Raising a 2-RDM bound without knowing the answer: 6 electrons in 6 orbitals of [NC···H···CH₂CH₃]⁺ with H1 2.35 Å from C2 and 1.09 Å from C4

The reacting complex [NC···H···CH₂CH₃]⁺, with H1 2.35 Å from C2 and 1.09 Å from C4, in a straight line. Its heavy atoms lie in the xy plane. Bond lengths in Å: C2–N 1.14. We keep 6 electrons in 6 localized RHF/cc-pVDZ orbitals, and freeze the other 24. Filled in the mean field: 1 = σ(C2–H1–C4), 2 = π(C2–N), 3 = πz(C2–N). Empty: 4 = π*(C2–N), 5 = πz*(C2–N), 6 = sp(C2).

H = Σ h_pq E_pq + ½ Σ (pq|rs)(E_pq E_rs − δ_qr E_ps), where E_pq = a_p†a_q + b_p†b_q, and a and b annihilate up and down electrons. Our bounds are for this finite model, defined by these rounded integrals, with h_pq = h_qp, (pq|rs) = (qp|rs) = (rs|pq) and all others zero. Repulsion integrals under 2 were replaced by their mean field. All energies are in millihartree.
h11 = −2246, h22 = −2778, h33 = −2778, h44 = −2380, h55 = −2379, h66 = −2359, h12 = 2, h14 = 12, h16 = −202, h24 = 18, h35 = 18, h46 = 5
(11|11) = 559, (11|22) = 206, (11|33) = 206, (11|44) = 219, (11|55) = 218, (11|66) = 337, (22|22) = 557, (22|33) = 512, (22|44) = 543, (22|55) = 504, (22|66) = 415, (33|33) = 557, (33|44) = 504, (33|55) = 544, (33|66) = 414, (44|44) = 559, (44|55) = 515, (44|66) = 442, (55|55) = 559, (55|66) = 442, (66|66) = 561
(12|12) = 3, (13|13) = 3, (14|14) = 6, (15|15) = 6, (16|16) = 88, (23|23) = 23, (24|24) = 160, (25|25) = 16, (26|26) = 15, (34|34) = 16, (35|35) = 160, (36|36) = 15, (45|45) = 22, (46|46) = 25, (56|56) = 25
(11|14) = 6, (11|16) = −93, (11|24) = 40, (11|35) = 40, (11|46) = −5, (22|14) = −6, (22|16) = 76, (22|24) = −34, (22|35) = −31, (22|46) = 4, (33|14) = −5, (33|16) = 76, (33|24) = −31, (33|35) = −35, (33|46) = 4, (44|14) = −6, (44|16) = 84, (44|24) = −25, (44|35) = −23, (44|46) = 3, (55|14) = −5, (55|16) = 84, (55|24) = −23, (55|35) = −25, (55|46) = 4, (66|12) = −2, (66|14) = −2, (66|16) = 97, (66|24) = 91, (66|35) = 91
(12|14) = 3, (12|24) = −3, (12|26) = 4, (12|35) = −2, (12|46) = 8, (13|15) = 3, (13|36) = 4, (13|56) = 8, (14|16) = −4, (14|26) = 6, (14|46) = 8, (15|36) = 6, (15|56) = 8, (16|24) = 32, (16|35) = 32, (23|25) = −2, (23|34) = −2, (23|45) = 20, (24|35) = 129, (24|46) = −3, (25|34) = 16, (26|46) = 10, (35|46) = −2, (36|56) = 10

We want a good lower bound on the energy E of the lowest singlet, and will compare with a trial state only at the end. The variational 2-RDM (two-electron reduced density matrix) lower bound, or bootstrap, is a semidefinite program. Its unknowns are the one- and two-body moments (expectation values), and it minimizes ⟨H⟩ under conditions that the true state meets. The moments that it finds, the minimizer, need not be those of any state. They can be taken real, and averaged over spin rotations and the changes of orbitals' signs that leave H unchanged. We start with the sum rules ⟨N⟩ = 6, ⟨E_pq N⟩ = 6⟨E_pq⟩ and ⟨S²⟩ = 0, and with ⟨O†O⟩ ≥ 0 for every O that removes two electrons (the P condition), adds two (Q) or moves one (G). At each step we try further conditions, going on to larger ones, up to a limit, if none gains much. We shortlist them by their results, and from that list keep the cheapest that gains at least two thirds as much as the best.

For orbital 1, say, α1 = a1†a1, β1 = b1†b1, α1′ = 1 − α1, n1 = E11, m1 = 2 − n1, S1 is its spin, and s1 and d1 project on single and double occupation. Numbers are computed in floating point unless they are called proved. Proved bounds are rounded outwards. Unproved energies and gains can be off by 1 in their last digit, as we round them so that they add up. Working uses the printed numbers, an expectation value given without working uses the unrounded moments, and a 0 may be a small number rounded.

Step 1. P, Q and G give −10392.761. We show a few of the moments, rounded, in units of 10⁻⁵.
moment | meaning | minimizer
m3 | holes in πz(C2–N) | 7624
m2 | holes in π(C2–N) | 7612
n5 | electrons in πz*(C2–N) | 7606
m3n5 | holes in πz(C2–N) times electrons in πz*(C2–N) | 12423
m2n4 | holes in π(C2–N) times electrons in π*(C2–N) | 12388
n4n5 | electrons in π*(C2–N) times electrons in πz*(C2–N) | 4027
S2·S4 | spin correlation of π(C2–N) and π*(C2–N) | −1719
S3·S5 | spin correlation of πz(C2–N) and πz*(C2–N) | −1718
S4·S5 | spin correlation of π*(C2–N) and πz*(C2–N) | −1225
E42E53 | electrons from π(C2–N) to π*(C2–N) and from πz(C2–N) to πz*(C2–N) | −32262
E53² | a pair from πz(C2–N) to πz*(C2–N) | −29718
E42² | a pair from π(C2–N) to π*(C2–N) | −29653

Erdahl's T1 condition is ⟨O†O + OO†⟩ ≥ 0 for any sum O of products of three annihilators. The three-body terms cancel. T2 is like T1, but for products of a creator followed by two annihilators. The negative eigenvalues of the whole T1 matrix, over spin orbitals, add up to −9457 in those units, with most weight on products of the orbitals 146 (14%), 235 (12%), 156 (12%) and 234 (10%). Those of T2 add up to −43719, led by 2†16 (4%), 3†16 (4%), 4†35 (3%) and 5†24 (3%).

To find the numbered tests, we scan thousands of simple inequalities at the minimizer, and pick a few that it breaks, favouring short ones with a large estimated gain.

(1) X = α1′ + β1′ − α6 takes integer values, so X(X − 1) ≥ 0.
⟨½X(X − 1)⟩ = ⟨α6 + α1′β1′ − α1′α6 − β1′α6⟩ = 822 + 592 − 800 − 647 = −33, which is impossible.

(2) The spin of πz*(C2–N) can couple to π(C2–N) only while that holds one electron, and S2·S5 is −¾ in a singlet and ¼ in a triplet. So S2·S5 ≤ ¼ s2.
⟨¼ s2 − S2·S5⟩ = ¼(2823) − 825 ≈ −119, which is impossible.

T2′ extends T2 by letting each of its two squares add its own single annihilators, on any of the same orbitals, to O. Braces limit O to some orbitals. Three sets in braces give the orbitals for each of O's three factors. Doublet or quartet limits O to that spin. We can ask that a few orbitals have a positive reduced density matrix, with only the electron numbers and spins that the other orbitals can complete. Its higher moments are new unknowns, shared with any other condition on those orbitals.
A condition's cost is its number of Lagrange multipliers: one for an equation or inequality, and r(r + 1)/2 for each spin block with r rows, which makes 2034 for P, Q and G. Its least eigenvalue is that of its matrix at the current minimizer, in the moments' units, with a row for each distinct product of operators. Its gain is the rise in the bound when we add it and solve again. A density matrix has a row for each allowed state. Higher moments are chosen to make the least eigenvalue as large as possible, even where kept conditions share them.
To search for good orbitals for a type of condition, we estimate the gains of many choices, solve with up to three of the most promising, and list the best. Other candidates may just take the orbitals of a numbered test. In all we solve with 29 conditions, and list 12.
condition | cost | least eigenvalue | gain
(2) alone | 1 | – | 0.008
density matrix of {2,5} | 15 | −65 | 0.010
(1) for every choice of orbitals | 30 | – | 0.066
T2′ on {4}†{3}{5} | 37 | −227 | 0.076
T1 on {1,3,6} | 37 | −51 | 0.117
T2 on {1,6} | 39 | −29 | 0.026
quartet T1 on {1,2,3,4,5} | 55 | −85 | 0.049
T2′ on {1,6} | 81 | −29 | 0.030
density matrix of {3,4,5} | 105 | −17 | 0.202
T1 on {2,3,4,5} | 220 | −308 | 0.657
quartet T2 on {2,3,5,6}†{1,5,6}{3,5,6} | 300 | −238 | 0.376
T2′ on {4,5}†{2,3}{4,5} | 336 | −422 | 0.611
We keep T1 on {2,3,4,5}, and the bound rises to −10392.104.

Step 2. From here on we mostly pick moments that have changed a lot, or that a test below depends on.
moment | meaning | last minimizer | minimizer
d6 | sp(C2) doubly occupied | 696 | 706
S2·S5 | spin correlation of π(C2–N) and πz*(C2–N) | 825 | 631
S4·S5 | spin correlation of π*(C2–N) and πz*(C2–N) | −1225 | −958
E21E64 | electrons from σ(C2–H1–C4) to π(C2–N) and from π*(C2–N) to sp(C2) | −2616 | −2712
E23E54 | electrons from πz(C2–N) to π(C2–N) and from π*(C2–N) to πz*(C2–N) | −8130 | −7589

The negative eigenvalues of T1 add up to −6315, led by 146 (11%), 136 (10%), 156 (9%) and 126 (9%). Those of T2 add up to −29518, led by 3†16 (4%), 2†16 (4%), 5†16 (4%) and 4†16 (4%).

(3) X = α1′ + β6 − α6 takes integer values, so X(X − 1) ≥ 0.
⟨½X(X − 1)⟩ = ⟨α6 − α1′α6 + α1′β6 − α6β6⟩ = 847 − 796 + 638 − 706 = −17, which is impossible.

(4) This tests the amplitude for moving two electrons from σ(C2–H1–C4) and π*(C2–N) to π(C2–N) and sp(C2) with the T1 operators u = a1a4b6, v = a1b4a6 and w = a2a6b6, writing (u,v) for ⟨u†v + vu†⟩.
(u,u) = ⟨α1α4β6 + α1′α4′β6′⟩ = ⟨α1′ − α1′α4 − α1′β6 + α4β6⟩ = 800 − 207 − 638 + 223 = 178
(v,v) = ⟨α1β4α6 + α1′β4′α6′⟩ = ⟨α1′ − α1′β4 − α1′α6 + β4α6⟩ = 800 − 207 − 796 + 223 = 20
(w,w) = ⟨α2α6β6 + α2′α6′β6′⟩ = ⟨α2′ − α2′α6 − α2′β6 + α6β6⟩ = 3723 − 251 − 276 + 706 = 3902
(u,v) = ⟨−a4†b6†b4a6⟩ = −8
(u,w) = ⟨a2†a6†a4a1⟩ = −889
(v,w) = ⟨−a2†b6†b4a1⟩ = 467
For O = 3u − 3v + w, (O,O) = 9(178) + 9(20) + 3902 − 18(−8) + 6(−889) − 6(467) = −2308, which is impossible.

We solve with 16 conditions, and list 10.
condition | cost | least eigenvalue | gain
(4) alone | 1 | – | 0.065
(4) with any coefficients | 6 | −122 | 0.115
density matrix of {1,6} | 15 | −4.7 | 0.007
(3) for every choice of orbitals | 30 | – | 0.006
T2 on {1,6} | 39 | −19 | 0.007
quartet T1 | 210 | −48 | 0.014
T1 on {1,2,4,6} | 220 | −234 | 0.387
T2′ on {4,5}†{2,3}{4,5} | 336 | −5.4 | 0.005
T2′ on {1,6}†{1,6}{3,5} | 336 | −345 | 0.356
T2′ on {1,4,6} | 606 | −27 | 0.030
The last addition has cut the gain of T2′ on {4,5}†{2,3}{4,5} from 0.611 to 0.005. We keep T1 on {1,2,4,6}, and the bound rises to −10391.717.

Step 3. The unit is now 10⁻⁴.
moment | meaning | last minimizer | minimizer
m1 | holes in σ(C2–H1–C4) | 160 | 151
m1m2 | holes in σ(C2–H1–C4) times holes in π(C2–N) | 94 | 44
S4·S6 | spin correlation of π*(C2–N) and sp(C2) | −1 | −14
S5·S6 | spin correlation of πz*(C2–N) and sp(C2) | 0 | 3
E63² | a pair from πz(C2–N) to sp(C2) | −415 | −526

The negative eigenvalues of T1 add up to −390, led by 156 (12%), 136 (11%), 146 (8%) and 235 (7%). Those of T2 add up to −1853, led by 3†16 (5%), 5†16 (5%), 5†35 (4%) and 6†56 (4%).

(5) This tests the amplitude for moving two electrons from σ(C2–H1–C4) and πz*(C2–N) to πz(C2–N) and sp(C2) with the T1 operators u = a1a5b6, v = a1b5a6, w = a1b3a6 and x = a3a6b6.
(u,u) = ⟨α1α5β6 + α1′α5′β6′⟩ = ⟨α1′ − α1′α5 − α1′β6 + α5β6⟩ = 76 − 21 − 58 + 22 = 19
(v,v) = ⟨α1β5α6 + α1′β5′α6′⟩ = ⟨α1′ − α1′β5 − α1′α6 + β5α6⟩ = 76 − 20 − 75 + 22 = 3
(w,w) = ⟨α1β3α6 + α1′β3′α6′⟩ = ⟨α6 + α1′β3′ − α1′α6 − β3′α6⟩ = 85 + 22 − 75 − 29 = 3
(x,x) = ⟨α3α6β6 + α3′α6′β6′⟩ = ⟨α3′ − α3′α6 − α3′β6 + α6β6⟩ = 373 − 29 − 29 + 66 = 381
(u,v) = ⟨−a5†b6†b5a6⟩ = 2
(u,w) = ⟨−a5†b6†b3a6⟩ = 7
(u,x) = ⟨a3†a6†a5a1⟩ = −87
(v,w) = ⟨−b5†b3α1′ + b5†b3α6⟩ = −(−9) + (−12) = −3
(v,x) = ⟨−a3†b6†b5a1⟩ = 40
(w,x) = ⟨−a3†b6†b3a1⟩ = −3
For O = 3u − 3v − 2w + x, (O,O) = 9(19) + 9(3) + 4(3) + 381 − 18(2) − 12(7) + 6(−87) + 12(−3) − 6(40) − 4(−3) = −315, which is impossible.

The stability condition is ⟨[O†, [H, O]]⟩ ≥ 0 for every combination O of the E_pq, which keeps N and S and so can't lower the energy.
We solve with 16 conditions, and list 9.
condition | cost | least eigenvalue | gain
(5) with any coefficients | 10 | −14 | 0.142
T1 on {6}{1,6}{3,5} | 24 | −18 | 0.201
quartet T1 | 210 | −2.8 | 0.010
T2′ on {1,6}†{1,6}{3,5} | 336 | −29 | 0.270
T2 on {3,4,5} | 423 | −2.9 | 0.028
T2′ on {3,4,5} | 606 | −3.8 | 0.028
stability condition | 666 | – | 0.000
T1 on {1,2,3,5,6} | 875 | −24 | 0.420
T2′ on {1,6}†{1,3,5,6}{1,3,5,6} | 898 | −29 | 0.304
We keep T1 on {1,2,3,5,6}, and the bound rises to −10391.297.

Step 4.
moment | meaning | last minimizer | minimizer
m1m3 | holes in σ(C2–H1–C4) times holes in πz(C2–N) | 87 | 33
S3·S6 | spin correlation of πz(C2–N) and sp(C2) | 0 | 9
S5·S6 | spin correlation of πz*(C2–N) and sp(C2) | 3 | −12
E41E62 | electrons from σ(C2–H1–C4) to π*(C2–N) and from π(C2–N) to sp(C2) | −106 | −52
E52E43 | electrons from π(C2–N) to πz*(C2–N) and from πz(C2–N) to π*(C2–N) | 649 | 663

The negative eigenvalues of T1 add up to −100, led by 234 (12%), 224 (10%), 245 (9%) and 136 (8%). Those of T2 add up to −739, led by 4†24 (6%), 5†35 (5%), 4†45 (3%) and 3†35 (3%).

(6) This tests the amplitude for moving two electrons from π(C2–N) and π*(C2–N) to σ(C2–H1–C4) and sp(C2) with the T1 operators u = a2b3a4, v = a1a3b6, w = a1b3a6 and x = a2a3b4.
(u,u) = ⟨α2β3α4 + α2′β3′α4′⟩ = ⟨α4 + α2′β3′ − α2′α4 − β3′α4⟩ = 366 + 115 − 352 − 105 = 24
(v,v) = ⟨α1α3β6 + α1′α3′β6′⟩ = ⟨β6 + α1′α3′ − α1′β6 − α3′β6⟩ = 82 + 4 − 53 − 18 = 15
(w,w) = ⟨α1β3α6 + α1′β3′α6′⟩ = ⟨α6 + α1′β3′ − α1′α6 − β3′α6⟩ = 82 + 13 − 70 − 18 = 7
(x,x) = ⟨α2α3β4 + α2′α3′β4′⟩ = ⟨β4 + α2′α3′ − α2′β4 − α3′β4⟩ = 366 + 51 − 230 − 105 = 82
(u,v) = 0
(u,w) = ⟨a1†a6†a4a2⟩ = −3
(u,x) = ⟨−a3†b4†b3a4⟩ = 44
(v,w) = ⟨−a3†b6†b3a6⟩ = 6
(v,x) = ⟨a1†b6†b4a2⟩ = −8
(w,x) = 0
For O = 2u − v + w − x, (O,O) = 4(24) + 15 + 7 + 82 − 4(0) + 4(−3) − 4(44) − 2(6) + 2(−8) − 2(0) = −16, which is impossible.

We solve with 17 conditions, and list 9.
condition | cost | least eigenvalue | gain
(6) with any coefficients | 10 | −2.5 | 0.037
T1 on {3}{1,2}{4,6} | 46 | −2.9 | 0.043
quartet T1 | 210 | −0.44 | 0.001
T1 on {2,3,4,6} | 220 | −3.9 | 0.037
T2 on {2,3,4} | 423 | −1.3 | 0.003
T2′ on {2,3,4} | 606 | −1.7 | 0.005
stability condition | 666 | – | 0.000
T2′ on {1,6}†{1,3,5,6}{1,3,5,6} | 898 | −2.4 | 0.008
T2′ on {2,4,5,6}†{2,3}{1,2,3} | 1068 | −13 | 1.100
We keep T2′ on {2,4,5,6}†{2,3}{1,2,3}, and the bound rises to −10390.197.

Step 5.
moment | meaning | last minimizer | minimizer
n4 | electrons in π*(C2–N) | 733 | 725
m2n4 | holes in π(C2–N) times electrons in π*(C2–N) | 1164 | 1168
S2·S4 | spin correlation of π(C2–N) and π*(C2–N) | −184 | −159
S3·S5 | spin correlation of πz(C2–N) and πz*(C2–N) | −183 | −160
E53E24 | electrons from πz(C2–N) to πz*(C2–N) and from π*(C2–N) to π(C2–N) | 934 | 887

The negative eigenvalues of T1 add up to −110, led by 234 (10%), 136 (10%), 245 (9%) and 224 (9%). Those of T2 add up to −536, led by 6†16 (5%), 2†16 (4%), 3†24 (4%) and 6†46 (4%).

(7) This tests the amplitude for moving two electrons from π(C2–N) and π*(C2–N) to πz(C2–N) and πz*(C2–N) with the T1 operators u = a2b2a4, v = b1a2a6, w = a1a4b6 and x = a2b3a5.
(u,u) = ⟨α2β2α4 + α2′β2′α4′⟩ = ⟨α4 + α2′β2′ − α2′α4 − β2′α4⟩ = 8
(v,v) = ⟨β1α2α6 + β1′α2′α6′⟩ = ⟨α6 + β1′α2′ − β1′α6 − α2′α6⟩ = 26
(w,w) = ⟨α1α4β6 + α1′α4′β6′⟩ = ⟨α1′ − α1′α4 − α1′β6 + α4β6⟩ = 25
(x,x) = ⟨α2β3α5 + α2′β3′α5′⟩ = ⟨α5 + α2′β3′ − α2′α5 − β3′α5⟩ = 179
(u,v) = ⟨−a6†b1†b2a4⟩ = 8
(u,w) = ⟨−a1†b6†b2a2⟩ = −7
(u,x) = ⟨a5†b3†b2a4⟩ = −36
(v,w) = 0
(v,x) = ⟨−a6†b1†b3a5⟩ = 5
(w,x) = 0
For O = 5u − 2v + w + x, (O,O) = 25(8) + 4(26) + 25 + 179 − 20(8) + 10(−7) + 10(−36) − 4(0) − 4(5) + 2(0) = −102, which is impossible.

We solve with 24 conditions, and list 12. From a long list like this one we also drop some at random, but never the best of all.
condition | cost | least eigenvalue | gain
(7) alone | 1 | – | 0.023
(7) with any coefficients | 10 | −3.2 | 0.025
T1 on {3}{1,2}{4,6} | 46 | −1.5 | 0.011
quartet T1 | 210 | −1.6 | 0.018
T2 on {1,3,6} | 423 | −1.6 | 0.004
T2′ on {4,5,6}†{5,6}{1,2,3} | 1347 | −2.8 | 0.053
density matrices of {1,2,4,6} and {2,3,4,5} | 1720 | −0.59 | 0.427
T2 on {2,3,4,5} | 2380 | −6.1 | 0.053
all of T1 | 2695 | −9.5 | 0.224
T2 on {2,4,5,6}†{1,2,3}{4,5,6} | 3294 | −6.3 | 0.129
T2′ on {2,3,4,5,6}†{4,5,6}{1,2,3,4} | 9668 | −12 | 0.223
T2′ on {2,3,4,5,6} | 10455 | −16 | 0.277
We keep the density matrices of {1,2,4,6} and {2,3,4,5}, and the bound rises to −10389.770.

Step 6.
moment | meaning | last minimizer | minimizer
m2n6 | holes in π(C2–N) times electrons in sp(C2) | 64 | 39
S2·S3 | spin correlation of π(C2–N) and πz(C2–N) | −105 | −90
S4·S5 | spin correlation of π*(C2–N) and πz*(C2–N) | −105 | −90
E23E54 | electrons from πz(C2–N) to π(C2–N) and from π*(C2–N) to πz*(C2–N) | −773 | −715
E61E53 | electrons from σ(C2–H1–C4) to sp(C2) and from πz(C2–N) to πz*(C2–N) | −719 | −745

The negative eigenvalues of T1 add up to −46, led by 335 (11%), 235 (10%), 136 (9%) and 234 (8%). Those of T2 add up to −267, led by 6†16 (6%), 5†35 (5%), 3†16 (4%) and 5†16 (4%).

condition | cost | least eigenvalue | gain
all of T1 | 2695 | −5.8 | 0.073
T2′ on {2,3,4,5,6} | 10455 | −8.3 | 0.067
T2′ on {1,2,3,5,6} | 10455 | −4.0 | 0.038
T2′ on {1,2,3,5,6}†{1,3,4,5,6}{1,3,4,5,6} | 10728 | −10 | 0.334
We keep T2′ on {1,2,3,5,6}†{1,3,4,5,6}{1,3,4,5,6}, and the bound rises to −10389.436.

Step 7.
moment | meaning | last minimizer | minimizer
m1n5 | holes in σ(C2–H1–C4) times electrons in πz*(C2–N) | 39 | 22
m3n6 | holes in πz(C2–N) times electrons in sp(C2) | 54 | 34
n5n6 | electrons in πz*(C2–N) times electrons in sp(C2) | 44 | 23
E53E24 | electrons from πz(C2–N) to πz*(C2–N) and from π*(C2–N) to π(C2–N) | 861 | 848
E61E35 | electrons from σ(C2–H1–C4) to sp(C2) and from πz*(C2–N) to πz(C2–N) | 268 | 254

The negative eigenvalues of T1 add up to −12, led by 335 (24%), 224 (14%), 235 (14%) and 234 (10%). Those of T2 add up to −62, led by 4†24 (11%), 5†35 (8%), 4†35 (5%) and 3†16 (4%).

condition | cost | least eigenvalue | gain
quartet T1 | 210 | −0.24 | 0.000
density matrices of {1,2,3}, {1,2,5}, {1,3,4} and {1,3,5} | 420 | 0.01 | 0.000
all of T1 | 2695 | −2.6 | 0.028
quartet T2 on {1,2,3,4,5}†{1,3,4,5,6}{2,3,4,5,6} | 2850 | −0.78 | 0.012
T2′ on {2,3,4,5}†{2,3,6}{2,3,4,5,6} | 5131 | −1.4 | 0.011
We keep all of T1, and the bound rises to −10389.408.

We stop here, as the conditions' gains have become small next to their total so far.

How much is still missing? The bound has risen by 3.353, while the sum of T2's negative eigenvalues, in units of 10⁻⁴, has gone from −4372 to −46. But that sum can't see what T2 itself misses, so a small one doesn't mean a small gap. To know, we need an upper bound.
A configuration lists the number of electrons in each orbital. The upper bound comes from a trial state, here the lowest singlet eigenvector, at −10388.349. Its main configurations, with their weights rounded down, are 222000 92.5%, 211110 2.4%, 220020 1.9%, 202200 1.9%, 022002 0.42%, 200220 0.20%. So the gap was 4.412 and is now 1.059, with 76% of it closed.

These seven additions cost 17526. Leaving out each addition in turn would lose 0.000, 0.000, 0.000, 0.028, 0.139, 0.289 and 0.028. So T1 on {1,2,3,5,6}, for one, could now be dropped. For comparison, P, Q and G would leave 2.513 with all of T1 at a cost of 2695, or 0.925 with all of T2′ at a cost of 30201.

For the conditions that we kept, the Lagrange multipliers write H as a constant plus terms with nonnegative expectation values (a sum-of-squares certificate, too long to print). Rounding them and the trial state, checking in exact arithmetic and rounding the result outwards proves −10389.409 ≤ E ≤ −10388.348.
Evaluating the certificate in the trial state shows where the remaining gap is, rounded so as to add up: 0.008 in P, 0.002 in Q, 0.578 in G, 0.029 in T2′ on {2,4,5,6}†{2,3}{1,2,3}, 0.148 in the density matrices of {1,2,4,6} and {2,3,4,5}, 0.275 in T2′ on {1,2,3,5,6}†{1,3,4,5,6}{1,3,4,5,6} and 0.019 in all of T1. The other conditions have under 0.001 each.